Testing a local energy with a kink for a linear-plus-quadratic potential on the line

A particle on the line has H = −d²/dx² + V with V = x²/4 − |x|/2 (ħ²/2m = 1). E₀ is its lowest energy. It is claimed that ξ = exp(|x|/4 − x²/5) has Hξ/ξ ≥ C = 7/80 for x ≠ 0, and hence that E₀ ≥ C. Check the argument and its conclusion.

Bounds are rounded outwards (lower ones down, upper ones up). Gaps and percentages come from the rounded numbers as printed.

The ground state has no node, so work among even states. By symmetry all formulas are written for x > 0.

With W = −ξ′/ξ = 2x/5 − 1/4 and U = V + W′ − W²,
  W′ = 2/5 and W² = 4x²/25 − x/5 + 1/16
  U = 9x²/100 − 3x/10 + 27/80
  U − 7/80 = 9x²/100 − 3x/10 + 1/4 = (9/100)(x − 5/3)² ≥ 0
so the premise is right. But W jumps from 1/4 to −1/4 at the origin, which adds −(1/2)δ(x) to U. The argument proves only H + (1/2)δ(x) ≥ 7/80.

The state ψ = e^(−a²x²/2) has ⟨xⁿ⁺²⟩/⟨xⁿ⟩ = (n + 1)/(2a²) and ⟨x⟩ = 1/(√π·a), and kinetic energy a²/2. So ⟨H⟩ = a²/2 + 1/(8a²) − 1/(2√π·a), which has a minimum near a = 0.554, and a = 7/12 gives E₀ ≤ 49/288 + 18/49 − 6/(7√π) < 0.054. That is less than C, so the conclusion is false.

A valid lower bound. For real W(x), integrating ‖ψ′ + Wψ‖² by parts gives H = A†A + U, with A = d/dx + W and U = V + W′ − W² (W(0) = 0 leaves no boundary term). As A†A ≥ 0, E₀ ≥ inf U, and a number lies under U if the difference can be written with no negative term. With W = ax, U = (1/4 − a²)x² − x/2 + a, and inf U is largest near a = 0.263. For W = x/4,
  W′ = 1/4 and W² = x²/16
  U = 3x²/16 − x/2 + 1/4
  U + 1/12 = 3x²/16 − x/2 + 1/3 = (3/16)(x − 4/3)² ≥ 0
so E₀ ≥ −1/12 > −0.084.

So −0.084 ≤ E₀ ≤ 0.054, a gap of 47% of the zero-point energy (0.296). Numerically (uncertified) E₀ ≈ 0.0462. On the same scale the lower bound misses it by 44%, and the upper by 2.6%. C = 0.0875 lies above the numerical E₀ by 14% of that scale.